Nine impenetrable particles of unequal masses

Point particles of masses 4, 1, 3, 3, 6, 6, 1, 2 and 4 keep that order in a hard box of length 1. H = −Σ(1/mᵢ)∂ᵢ², and ψ vanishes at every contact, so this is a billiard in a 9-simplex. Bound its ground energy E, in units of π².

Bounds are rounded outwards (lower ones down, upper ones up). Percentages come from the printed bounds.

Equal masses m are free fermions with E = 285/m, and adding mass lowers E, so 95/2 ≤ E ≤ 285.

Let s₀, …, s₉ be the gaps. Their product φ is positive, and its local energy Hφ/φ, whose minimum is a lower bound (Barta), is 1/(2s₀s₁) + 2/(s₁s₂) + 2/(3s₂s₃) + 2/(3s₃s₄) + 1/(3s₄s₅) + 1/(3s₅s₆) + 2/(s₆s₇) + 1/(s₇s₈) + 1/(2s₈s₉). Apply AM–GM with the weights (5, 8, 4, 5, 3, 3, 8, 4, 5)/45. The resulting monomial is least at s = (5, 13, 12, 9, 8, 6, 11, 12, 9, 5)/90, so π²E ≥ 8×45³/(5¹⁰·6⁶·8²⁸·9¹⁸·11¹¹·12²⁸·13¹³·15⁵·18⁶·20¹⁰)^(1/45), or E ≥ 67.71.

Dropping the kinetic energy of every (k + 1)-th particle turns it into a wall that may stand anywhere. A block between walls costs e/length², and by Hölder the blocks together cost at least (Σ∛e)³. Unequal blocks are triangles and tetrahedra, certified by finite elements. Their e and all cube roots are rounded down.

k | frozen particles | blocks' masses and e | cost
1 | 1, 3, 5, 7, 9 | (1) 1; (3) 1/3; (6) 1/6; (2) 1/2 | (1 + 0.693 + 0.550 + 0.793)³ ≥ 27.98
1 | 2, 4, 6, 8 | (4) 1/4; (3) 1/3; (6) 1/6; (1) 1; (4) 1/4 | (0.629 + 0.693 + 0.550 + 1 + 0.629)³ ≥ 42.91
2 | 1, 4, 7 | (1, 3) 3.111; (6, 6) 5/6; (2, 4) 1.821 | (1.459 + 0.941 + 1.221)³ ≥ 47.47
2 | 2, 5, 8 | (4) 1/4; (3, 3) 5/3; (6, 1) 2.475; (4) 1/4 | (0.629 + 1.185 + 1.352 + 0.629)³ ≥ 54.65
2 | 3, 6, 9 | (4, 1) 2.812; (3, 6) 1.214; (1, 2) 3.643 | (1.411 + 1.066 + 1.538)³ ≥ 64.72
3 | 1, 5, 9 | (1, 3, 3) 7.330; (6, 1, 2) 6.729 | (1.942 + 1.887)³ ≥ 56.13
3 | 2, 6 | (4) 1/4; (3, 3, 6) 3.752; (1, 2, 4) 7.518 | (0.629 + 1.553 + 1.958)³ ≥ 70.95
3 | 3, 7 | (4, 1) 2.812; (3, 6, 6) 3.054; (2, 4) 1.821 | (1.411 + 1.450 + 1.221)³ ≥ 68.01
3 | 4, 8 | (4, 1, 3) 6.515; (6, 6, 1) 5.220; (4) 1/4 | (1.867 + 1.734 + 0.629)³ ≥ 75.68

Each particle moves in k of its k + 1 rows, so E ≥ 27.98 + 42.91 ≥ 70.89, E ≥ (47.47 + 54.65 + 64.72)/2 ≥ 83.42 and E ≥ (56.13 + 70.95 + 68.01 + 75.68)/3 ≥ 90.25. From above, try Πsᵃ, with a power a for each gap.

gap | adjacent Σ1/m | a | Σ(1/m)/(2a − 1) | mean s
s₀ | 1/4 | 1 | 1/4 | 3/39 = 0.077
s₁ | 1/4 + 1 = 5/4 | 7/4 | 1/2 | 4.5/39 = 0.115
s₂ | 1 + 1/3 = 4/3 | 7/4 | 8/15 | 4.5/39 = 0.115
s₃ | 1/3 + 1/3 = 2/3 | 3/2 | 1/3 | 4/39 = 0.103
s₄ | 1/3 + 1/6 = 1/2 | 5/4 | 1/3 | 3.5/39 = 0.090
s₅ | 1/6 + 1/6 = 1/3 | 5/4 | 2/9 | 3.5/39 = 0.090
s₆ | 1/6 + 1 = 7/6 | 7/4 | 7/15 | 4.5/39 = 0.115
s₇ | 1 + 1/2 = 3/2 | 7/4 | 3/5 | 4.5/39 = 0.115
s₈ | 1/2 + 1/4 = 3/4 | 3/2 | 3/8 | 4/39 = 0.103
s₉ | 1/4 | 1 | 1/4 | 3/39 = 0.077

With Σ(2a + 1) = 39 and the fourth column's sum, Dirichlet's integral gives π²E ≤ 38×37×(1391/360)/4. A polynomial factor improves on it:

degree | terms | E ≤ | excess over 90.25 | time
0 | 1 | 137.7 | 53% | 7 ms
1 | 10 | 135.3 | 50% | 8 ms
2 | 55 | 124.6 | 38% | 10 ms
3 | 220 | 121.7 | 35% | 80 ms

So 90.25 ≤ E ≤ 121.7, where the lower bound is that of k = 3. The last trial state has the mean gaps (0.072, 0.120, 0.122, 0.099, 0.089, 0.079, 0.118, 0.127, 0.102, 0.072).